A sum of squares for two coupled anharmonic coordinates

A particle in two dimensions has H = −∇² + V with V = 2x²y² + y⁴/2 + 2x² (ħ²/2m = 1). E₀ is its lowest energy. Enclose E₀ between a sum of squares and a Gaussian.

Bounds are rounded outwards (lower ones down, upper ones up). Gaps and percentages come from the rounded numbers as printed.

For any real vector field W, H = ΣAᵢ†Aᵢ + U with Aᵢ = ∂ᵢ + Wᵢ and U = V + div W − |W|². So E₀ ≥ min U.

W = (x, y) has div W = 2 and |W|² = x² + y², so
  U = 2x²y² + y⁴/2 + x² − y² + 2
    = (1/2)(y² − 1)² + 2x²y² + x² + 3/2
and E₀ ≥ 3/2 = 1.5.

W = (7x/5, 4y/5) has div W = 11/5 and |W|² = 49x²/25 + 16y²/25, so
  U = 2x²y² + y⁴/2 + x²/25 − 16y²/25 + 11/5
    = (1/2)(y² − 16/25)² + 2x²y² + x²/25 + 1247/625
and E₀ ≥ 1247/625 > 1.995.

Upper bound. Let ψ² be Gaussian with variances (α, β) and mean 0, so that its kinetic energy is 1/(4α) + 1/(4β). Here ⟨V⟩ = 2αβ + 3β²/2 + 2α. With α = 1/3 and β = 1/3, E₀ ≤ (3/4 + 3/4) + (2/9 + 1/6 + 2/3) = 23/9 < 2.556.

So 1.995 ≤ E₀ ≤ 2.556, a gap of 22% of the zero-point energy. Numerically (uncertified) E₀ ≈ 2.5134. On the same scale the lower bounds 1.500 and 1.995 miss it by 40% and 21%, and the upper by 1.7%.